Ground-state bootstrap of coupled anharmonic modes

On the whole of ℝ², with ħ = 1, H = ½(p_x² + p_y²) + V and
  V = 2x² + 0.5x⁴ + 0.5y² + 0.25y⁴ + x³ − 2xy + 0.1y.
Bound the ground energy E₀ on both sides.

Bounds, including derived ones, are rounded outwards (lower ones down, upper ones up). Widths, growth factors and percentages come from the printed numbers, and keep two significant digits.

The partial derivatives of V are
  V_x = 2x³ + 3x² + 4x − 2y
  V_y = y³ − 2x + y + 0.1
Stationarity, ⟨[H, O]⟩ = 0, gives
  O = xp_x: ⟨p_x²⟩ = 2⟨x⁴⟩ + 3⟨x³⟩ + 4⟨x²⟩ − 2⟨xy⟩
  O = yp_y: ⟨p_y²⟩ = ⟨y⁴⟩ − 2⟨xy⟩ + ⟨y²⟩ + 0.1⟨y⟩
  O = p_x: 2⟨x³⟩ + 3⟨x²⟩ + 4⟨x⟩ − 2⟨y⟩ = 0
  O = p_y: ⟨y³⟩ − 2⟨x⟩ + ⟨y⟩ + 0.1 = 0
So E₀ = ⟨ε⟩, with ε = 1.5x⁴ + 0.75y⁴ + 2.5x³ + 4x² − 4xy + y² + 0.15y.

Every state has ⟨O†O⟩ ≥ 0, and the ground state also has ⟨O†[H, O]⟩ ≥ 0, as O cannot lower its energy. For O = ∂_x + W, with a polynomial W, these are ⟨P⟩ ≥ 0 and ⟨N⟩ ≥ 0, where
  P = xV_x + W² − W_x, N = ½V_xx − 2WV_x + 0.5|∇W|², and likewise in the other variables.

From below:
  O = ∂_x + 0.3 + 1.9x − 0.7y + 0.3x² − 0.1y²: P₁ = 2.09x⁴ − 0.06x²y² + 0.01y⁴ + 4.14x³ − 0.42x²y − 0.38xy² + 0.14y³ + 7.79x² − 4.66xy + 0.43y² + 0.54x − 0.42y − 1.81
  O = ∂_y + 0.2 − 0.6x + y + 0.2x² − 0.3y²: P₂ = 0.04x⁴ − 0.12x²y² + 1.09y⁴ − 0.24x³ + 0.4x²y + 0.36xy² − 0.6y³ + 0.44x² − 3.2xy + 1.88y² − 0.24x + 1.1y − 0.96
  ε − 0.5P₁ − 0.5P₂ = 0.435x⁴ + 0.09x²y² + 0.2y⁴ + 0.55x³ + 0.01x²y + 0.01xy² + 0.23y³ − 0.115x² − 0.07xy − 0.155y² − 0.15x − 0.19y + 1.385
This equals 1.24 + vᵀGv, where the positive pivots of G's Gaussian elimination show that it is a sum of squares:
  v = (y², x², y, x, 1), G = [0.2, 0.045, 0.115, 0.005, −0.137; 0.045, 0.435, 0.005, 0.275, −0.156; 0.115, 0.005, 0.119, −0.035, −0.095; 0.005, 0.275, −0.035, 0.197, −0.075; −0.137, −0.156, −0.095, −0.075, 0.145], pivots ≈ 0.20, 0.42, 0.052, 0.0088, 0.0044
Hence E₀ ≥ 1.24.

From above:
  O = ∂_x + 2.6x − 0.1y: N₃ = −10.4x⁴ + 0.4x³y − 15.6x³ + 0.6x²y − 17.8x² + 11.2xy − 0.4y² + 3x + 5.385
  O = ∂_y − 0.1x + 2y: N₄ = 0.2xy³ − 4y⁴ − 0.4x² + 8.2xy − 2.5y² + 0.02x − 0.4y + 2.505
  −ε − 0.19N₃ − 0.23N₄ + 0.13V_x + 0.15V_y = 0.476x⁴ − 0.076x³y − 0.046xy³ + 0.17y⁴ + 0.724x³ − 0.114x²y + 0.15y³ − 0.136x² − 0.014xy − 0.349y² − 0.3546x − 0.168y − 1.5843
This equals −1.98 + vᵀGv:
  v = (y², xy, x², y, x, 1), G = [0.17, −0.023, −0.0139, 0.075, −0.0013, −0.202; −0.023, 0.0278, −0.038, 0.0013, −0.0239, 0.0308; −0.0139, −0.038, 0.476, −0.0331, 0.362, −0.222; 0.075, 0.0013, −0.0331, 0.055, −0.0378, −0.084; −0.0013, −0.0239, 0.362, −0.0378, 0.308, −0.1773; −0.202, 0.0308, −0.222, −0.084, −0.1773, 0.3957], pivots ≈ 0.17, 0.025, 0.41, 0.016, 0.0074, 0.018
Hence E₀ ≤ 1.98.

Give weight 1 to x and y and weight 2 to each momentum. Both conditions, for all O up to a total weight, and stationarity, for products of two such O, form a semidefinite program in the moments. Its least and greatest ⟨H⟩ bound E₀, and its duals are checked exactly. The width between the bounds is relative to the zero-point energy, E₀ − min V ≈ 1.54.

constraints | free moments | lower | upper | width | seconds
⟨V⟩ with position moments only | 14 | −0.0611 | none | — | 0.01
weight 2, without ⟨O†[H, O]⟩ ≥ 0 | 11 | 1.29 | none | — | 0.02
weight 2 (8 operators) | 17 | 1.29 | 1.85 | 0.36 | 0.03
weight 3 (16 operators) | 35 | 1.4789 | 1.499 | 0.013 | 0.09
weight 4 (30 operators) | 52 | 1.481309 | 1.48155 | 1.6×10⁻⁴ | 0.4
weight 5 (50 operators) | 85 | 1.48132094 | 1.48132123 | 1.9×10⁻⁷ | 2

Trial states give E₀ ≤ 1.59 (Hartree product) and E₀ ≤ 1.48132097 (44 oscillator states a variable). The bootstrap's upper bound passes the first at weight 3.

With constraints left out at weight 4, each bound's distance from the opposite end of the best interval, [1.48132094, 1.48132097], grows by the factor in brackets:

restriction | lower | upper
momenta appear in no product | 1.4747 (×550) | 1.69 (×910)
no product of two momenta | 1.481240 (×6.8) | 1.48177 (×2.0)
⟨O†O⟩ only to weight 3 | 1.48051 (×68) | 1.4864 (×22)
no O of weight 4 acts on x | 1.48050 (×69) | 1.4887 (×32)
no O of weight 4 acts on y | 1.4797 (×140) | 1.4911 (×43)

The same constraints bound other means. The further columns are uncertified.

mean of | certified at weight 4 | a loose optimum at weight 2, without ⟨O†[H, O]⟩ ≥ 0 | Hartree product state
x | [−0.28929, −0.28897] | −0.29 | −0.29
y | [−0.30900, −0.30839] | −0.24 | −0.33
x² | [0.37146, 0.37175] | 0.47 | 0.33
y² | [0.50397, 0.50467] | 0.65 | 0.45
xy | [0.21070, 0.21109] | 0.30 | 0.096
x⁴ | [0.40139, 0.40170] | 0.35 | 0.32
p_x² | [1.00410, 1.00429] | 0.87 | 1.02

The covariance of x and y is in [0.12130, 0.12198], so they are correlated. The variance of y is at least 0.408, so the dipole sum rule makes its polarizability at least 4 × 0.408² ≥ 0.665. A Gaussian with variances 0.24 and 0.33, centred at (−0.29, −0.32), gives E₀ ≤ 1.599, above the best upper bound by 7.6% of the zero-point energy.